TE gap above band 1 of a centred rectangular photonic crystal of round holes, with plane group cm

Light in the plane of an infinite crystal obeys −∇·(∇H/ε) = (2πν)² H, for the field perpendicular to the plane, where ν is 1 over the vacuum wavelength. The cell is spanned by perpendicular vectors of lengths 1 and 1.25, with the extra translation (1/2, 1/2). With centres in fractional coordinates, ε = 1 in a disc of radius 0.09 centred at (0, 0); ε = 1 in discs of radius 0.19 centred at (0.2, 1/4) and (0.3, 3/4); and ε = 16 elsewhere. Bound max ν₁(k) and min ν₂(k) over the Brillouin zone.

Bounds, including that on |k|, are rounded outwards (lower ones down, upper ones up). So are the percentages that bound gap/midgap, which come from the printed bounds on ν.

Wave vectors are listed in the reciprocal basis, so exp(2πi G·r) is periodic for integers G = (h, j) with h + j even, and |G|² = h² + 0.64j². The discs fill f = 2×π×0.09²/1.25 ≈ 0.04072 and 4×π×0.19²/1.25 ≈ 0.3629 of the cell. So 1/ε has mean 0.4409 and Fourier coefficients (15/16) × Σ f F S, where F = 2J₁(x)/x at x = 2π|G| × radius, and S is the mean of exp(−2πi G·r) over the centres. These are the first few, with each entry calculated from unrounded values:

G | G² | x | F | S | coefficient
(1, 1) | 1.64 | 0.72, 1.53 | 0.936, 0.735 | 1, −0.309i | 0.0357 − 0.0773i
(0, 2) | 2.56 | 0.90, 1.91 | 0.901, 0.608 | 1, −1 | −0.1725
(2, 0) | 4 | 1.13, 2.39 | 0.848, 0.438 | 1, −0.809 | −0.0882
(2, 2) | 6.56 | 1.45, 3.06 | 0.760, 0.208 | 1, 0.809 | 0.0861
(1, 3) | 6.76 | 1.47, 3.10 | 0.753, 0.193 | 1, 0.309i | 0.0287 + 0.0203i
(3, 1) | 9.64 | 1.76, 3.71 | 0.661, 0.028 | 1, 0.809i | 0.0252 + 0.0076i
(0, 4) | 10.24 | 1.81, 3.82 | 0.643, 0.002 | 1, 1 | 0.0254

Write [g] for a function's matrix in the kept plane waves. Ritz's method, with [1/ε], gives upper bounds. By Cauchy–Schwarz, multiplication by a positive g is at least the operator that is [1/g]⁻¹ on those waves and 0 on the rest. Apply that to g = 1/ε − 1/c, with a constant c > 16. The omitted waves then decouple and see ε = c. So replacing [1/ε] by 1/c + [1/g]⁻¹ gives lower bounds, so long as each omitted wave has |k + G|² ≥ cν².

For example, at k = (1/2, 1/2) keep the two waves with |k + G|² = 0.41, the next having 1.69. The better standing wave puts 0.4036 − 0.0908 of its squared gradient in the discs, so its Ritz value is ν² ≈ 0.41×(0.3128/1 + 0.6872/16), and ν₁ ≤ 0.382. For ν = 0.182, c ≈ 51.02, and the replacement's smaller eigenvalue is 1/c + 1/(0.3128×1.0200 + 0.6872×23.310) ≈ 0.08081, at least ν²/|k|² ≈ 0.08079. So ν₁ ≥ 0.182 there.

Symmetry and time reversal leave 1/4 of the zone, a quadrilateral with corners Γ = (0, 0), (0, 1), (41/50, 0) and (9/50, 1). There |k| ≤ 0.820, so c = (least omitted |G| − 0.820)²/0.42², rounded down, serves up to ν = 0.42. The usual inverse rule, [ε]⁻¹, is the limit c → ∞, which has no such guarantee. Where a coarse search puts the edges:

waves | next G² | c | ν₁ at (41/50, 0) | ν₂ at (1/2, 1/2) | ν₂ by the inverse rule | time
21 | 10.24 | 32.1 | [0.227, 0.331] | [0.238, 0.401] | 0.261 | 5 ms
59 | 30.76 | 126 | [0.239, 0.272] | [0.268, 0.354] | 0.272 | 11 ms
199 | 102.44 | 490 | [0.241, 0.255] | [0.274, 0.325] | 0.275 | 0.1 s
593 | 305.96 | 1575 | [0.2416, 0.2491] | [0.276, 0.311] | 0.276 | 1.9 s

With 593 waves, the symmetry points and corners have:

k | vacuum ν² | ν₁ | ν₂
Γ | 0, 41/25 (×4) | [0.000, 0.001] | [0.396, 0.411]
(1/2, 1/2) | 0.41 (×2) | [0.206, 0.213] | [0.276, 0.311]
(0, 1) | 16/25 (×2) | [0.234, 0.243] | [0.345, 0.363]
(41/50, 0) | 0.67 (×3) | [0.241, 0.250] | [0.316, 0.351]

The quadratic form is convex in k. So on a triangle, the top Ritz value in the centre's lowest state is greatest at a corner, and bounds ν₁ from above. Five triangles give ν₁ ≤ 0.340:

corners | its ν there
Γ, (0, 1), (9/50, 1) | 0.338, 0.322, 0.335
Γ, (41/100, 0), (1/2, 1/2) | 0.183, 0.192, 0.309
Γ, (1/2, 1/2), (9/100, 1/2) | 0.188, 0.307, 0.178
(9/100, 1/2), (1/2, 1/2), (9/50, 1) | 0.211, 0.288, 0.328
(41/100, 0), (41/50, 0), (1/2, 1/2) | 0.237, 0.340, 0.285

For ν₂, take the lower-bound form, replace it by its tangent in k at the centre, and add a large penalty, of rank one, on its own lowest state there. The least eigenvalue is then at most ν₂², and concave in k, so it's least at a corner. Five triangles give ν₂ ≥ 0.139:

corners | its ν there
Γ, (0, 1), (9/100, 1/2) | 0.295, 0.208, 0.362
Γ, (41/100, 0), (1/2, 1/2) | 0.342, 0.328, 0.139
Γ, (1/2, 1/2), (9/50, 1) | 0.226, 0.190, 0.177
(9/100, 1/2), (0, 1), (9/50, 1) | 0.325, 0.325, 0.299
(41/100, 0), (41/50, 0), (1/2, 1/2) | 0.311, 0.205, 0.216

Now bisect the worst cell repeatedly, each half keeping its parent's bound if that is better.

triangles | max ν₁ ≤ | min ν₂ ≥ | gap/midgap ≥ | time
2 + 2 | 0.449 | no bound | not proved | 2.2 s
5 + 5 | 0.340 | 0.139 | not proved | 7.6 s
20 + 20 | 0.274 | 0.256 | not proved | 38 s
80 + 80 | 0.252 | 0.275 | 8.7% | 150 s

So 0.252 < ν < 0.275 has no TE mode. Conversely ν₁ ≥ 0.2416 at (41/50, 0) and ν₂ ≤ 0.311 at (1/2, 1/2), which encloses both edges and limits the ratio to 25.2%. Before rounding, the cutoff's uncertainty in those two levels makes up 94% of the enclosures' combined width. The Ritz states of ν₁ at (9/50, 1) and ν₂ at (1/2, 1/2) hold 93% and 59% of their electric energy where ε = 16.

TM modes fill this gap: band 2 runs from below 0.211 at (1/2, 1/2) to above 0.351 at Γ.

With 295 waves and other sizes:

radius | max ν₁ | min ν₂
0.075, 0.175 | [0.231, 0.242] | [0.241, 0.273]
0.085, 0.185 | [0.237, 0.251] | [0.261, 0.304]
0.095, 0.195 | [0.245, 0.261] | [0.290, 0.334]